Intermediate Hamiltonians for a Coulomb centre inside an attractive shell

In the continuum in three dimensions, H = −½∇² + V(r) in atomic units, with V(r) = −1/r − 0.1e^(−(r − 3)²). Bound the lowest level E with ℓ = 0 and with ℓ = 1, by splitting off a solvable Coulomb Hamiltonian H₀ and projecting the rest on N functions. Errors, in brackets, are relative to the binding energy.

Bounds are rounded outwards (lower ones down, upper ones up), and the Sturmians' κ and Z in the safe direction. Errors come from the printed numbers.

Write H = H₀ + W with W > 0. By Cauchy–Schwarz, W ≥ Σ|i⟩(B⁻¹)ᵢⱼ⟨j| for any N functions, where Bᵢⱼ = ⟨i|1/W|j⟩. Bazley takes H₀'s lowest eigenstates, so the levels are bounded below by those of an N×N matrix, but capped at the first level of H₀ that is left out. Ritz's upper bound uses ⟨i|W|j⟩ in place of B⁻¹. Integrals and eigenvalues are enclosed in interval arithmetic, and errors are measured from the middle of a validated node count's interval. The tables give that matrix's lowest eigenvalue, the cap, and the resulting bounds.

For ℓ = 0, −0.5227393 < E < −0.5227392, and the next level is between −0.1386 and −0.1385. The base potential −1.4/r leaves W = 0.4/r − 0.1e^(−(r − 3)²). H₀'s levels begin −0.98, −0.245 and −49/450, and its first two reduced radial functions are r e^(−7r/5) and (1 − 7r/10)r e^(−7r/10). In the first, ⟨1/W⟩ ≈ 3.313775, whose inverse 0.301771 replaces ⟨W⟩ ≈ 0.550501. For N = 2, with normalized functions, B ≈ [[3.313775, −2.627411], [−2.627411, 17.16781]] and B⁻¹ ≈ [[0.343446, 0.0525619], [0.0525619, 0.0662928]].
N | matrix's lowest | cap | lower | Ritz | lower, next level
1 | −0.6782 | −0.245 | −0.679 (30%) | −0.429 (18%) | −0.245 (77%)
2 | −0.6425 | −49/450 | −0.643 (23%) | −0.478 (8.6%) | −0.173 (25%)
3 | −0.6356 | −49/800 | −0.636 (22%) | −0.484 (7.4%) | −0.173 (25%)
4 | −0.633001 | −0.0392 | −0.634 (21%) | −0.487 (6.8%) | −0.173 (25%)
6 | −0.6310 | −0.02 | −0.631 (21%) | −0.488 (6.6%) | −0.173 (25%)

The deeper base −7.3/r, tuned for N = 6, has the levels −26.645, −6.66125 and −5329/1800. In its lowest state, ⟨1/W⟩ ≈ 0.0326160, whose inverse 30.6598 replaces ⟨W⟩ ≈ 45.9899. For N = 2, with normalized functions, B ≈ [[0.03261596, −0.01214934], [−0.01214934, 0.1305642]] and B⁻¹ ≈ [[31.7607, 2.95542], [2.95542, 7.93408]].
N | matrix's lowest | cap | lower | Ritz | lower, next level
1 | 4.015 | −6.66125 | −6.67 (1180%) | 19.4 (3810%) | −6.67 (4710%)
2 | −0.3308 | −5329/1800 | −2.97 (468%) | 0.028 (105%) | −2.97 (2040%)
3 | −0.5634 | −1.6653125 | −1.67 (219%) | −0.462 (12%) | −1.67 (1110%)
4 | −0.5730 | −1.0658 | −1.066 (104%) | −0.497 (4.9%) | −1.066 (669%)
6 | −0.57303 | −5329/9800 | −0.574 (9.8%) | −0.497 (4.9%) | −0.544 (293%)
The cap sets the lower bound on E at N = 1, 2, 3 and 4.

Bound Coulomb states are not complete, but the Sturmians Sₙ, which are r e^(−κr) times Laguerre polynomials orthonormal in the weight 1/r, are. With a base −Z/r, they make H₀ + ½κ² diagonal, with entries κ(n + 1) − Z for n = 0, 1, …. Projecting W on Sₙ/r then proves E ≥ −½κ² if that diagonal plus B⁻¹ is positive, and no omitted entry is negative. Any Z ≥ 1.4 keeps W positive, and Z is taken about as large as the omitted entries allow. The Ritz column uses its own κ, at which −½κ² is its result. For N = 1, κ = 1.0237 and Z = 2.04 give the entries −1.0163 and 0.0074, and B⁻¹ ≈ 1.016391 lifts the first to 0.000091. For N = 2, κ = 1.0228 and Z = 3 give the entries −1.9772, −0.9544 and 0.0684. Then B ≈ [[0.50549783, −0.011757198], [−0.011757198, 0.52980694]], and the sum [[0.00206945, 0.0439229], [0.0439229, 0.934055]] has determinant 3.8×10⁻⁶.
N | κ | Z | lower | Sturmian Ritz | time
1 | 1.0237 | 2.04 | −0.5240 (0.24%) | −0.5204 (0.45%) | 90 ms
2 | 1.0228 | 3 | −0.52306 (0.061%) | −0.52230 (0.084%) | 0.2 s
3 | 1.02259 | 4 | −0.52285 (0.021%) | −0.52245 (0.055%) | 0.4 s
4 | 1.022533 | 5.1 | −0.522787 (0.0091%) | −0.522657 (0.016%) | 0.7 s
6 | 1.022498 | 7.1 | −0.522752 (0.0024%) | −0.522698 (0.0079%) | 0.9 s
From below, one Sturmian beats the best result with six bound states.

For ℓ = 1, −0.158629 < E < −0.158628, and the next level is between −0.06101 and −0.06100. With the base −1.4/r, H₀'s levels begin −0.245, −49/450 and −49/800, and its first two reduced radial functions are r²e^(−7r/10) and (1 − 7r/30)r²e^(−7r/15). In the first, ⟨1/W⟩ ≈ 16.04143, whose inverse 0.0623386 replaces ⟨W⟩ ≈ 0.0966343. For N = 2, with normalized functions, B ≈ [[16.0414, −1.02505], [−1.02505, 23.0525]] and B⁻¹ ≈ [[0.0625163, 0.00277984], [0.00277984, 0.0435029]].
N | matrix's lowest | cap | lower | Ritz | lower, next level
1 | −0.1827 | −49/450 | −0.183 (15%) | −0.148 (6.7%) | −0.1089 (79%)
2 | −0.1825 | −49/800 | −0.183 (15%) | −0.1523 (4.0%) | −0.0654 (7.2%)
3 | −0.1825 | −0.0392 | −0.183 (15%) | −0.1529 (3.6%) | −0.0651 (6.7%)
4 | −0.1825 | −49/1800 | −0.183 (15%) | −0.1531 (3.5%) | −0.0650 (6.5%)
6 | −0.1825 | −49/3200 | −0.183 (15%) | −0.1533 (3.4%) | −0.0649 (6.4%)

The deeper base −3.4/r, tuned for N = 6, has the levels −1.445, −289/450 and −0.36125. In its lowest state, ⟨1/W⟩ ≈ 0.632676, whose inverse 1.58059 replaces ⟨W⟩ ≈ 2.02054. For N = 2, with normalized functions, B ≈ [[0.6326759, −0.2466710], [−0.2466710, 1.620416]] and B⁻¹ ≈ [[1.68032, 0.255789], [0.255789, 0.656064]].
N | matrix's lowest | cap | lower | Ritz | lower, next level
1 | 0.1356 | −289/450 | −0.643 (305%) | 0.576 (463%) | −0.643 (954%)
2 | −0.15415 | −0.36125 | −0.362 (128%) | −0.1488 (6.2%) | −0.362 (493%)
3 | −0.159111 | −0.2312 | −0.232 (46%) | −0.15830 (0.21%) | −0.232 (280%)
4 | −0.159122 | −289/1800 | −0.1606 (1.2%) | −0.15835 (0.18%) | −0.1606 (163%)
6 | −0.159122 | −289/3200 | −0.15913 (0.32%) | −0.15835 (0.18%) | −0.0904 (48%)
The cap sets the lower bound on E at N = 1, 2, 3 and 4.

With Sturmians, the entries are κ(n + 2) − Z. For N = 1, κ = 0.5723 and Z = 1.71 give the entries −0.5654 and 0.0069, and B⁻¹ ≈ 0.565578 lifts the first to 0.00018. For N = 2, κ = 0.5662 and Z = 2.26 give the entries −1.1276, −0.5614 and 0.0048. Then B ≈ [[0.88630978, 0.022070353], [0.022070353, 0.80984580]], and the sum [[0.00143988, −0.0307692], [−0.0307692, 0.674242]] has determinant 0.000024.
N | κ | Z | lower | Sturmian Ritz | time
1 | 0.5723 | 1.71 | −0.1638 (3.3%) | −0.1565 (1.3%) | 80 ms
2 | 0.5662 | 2.26 | −0.1603 (1.1%) | −0.1570 (1.0%) | 0.2 s
3 | 0.5646 | 2.8 | −0.15939 (0.48%) | −0.1574 (0.77%) | 0.4 s
4 | 0.56402 | 3.3 | −0.15906 (0.27%) | −0.15810 (0.33%) | 0.5 s
6 | 0.56355 | 4.5 | −0.15880 (0.11%) | −0.15832 (0.19%) | 0.8 s
From below, four Sturmians beat the best result with six bound states.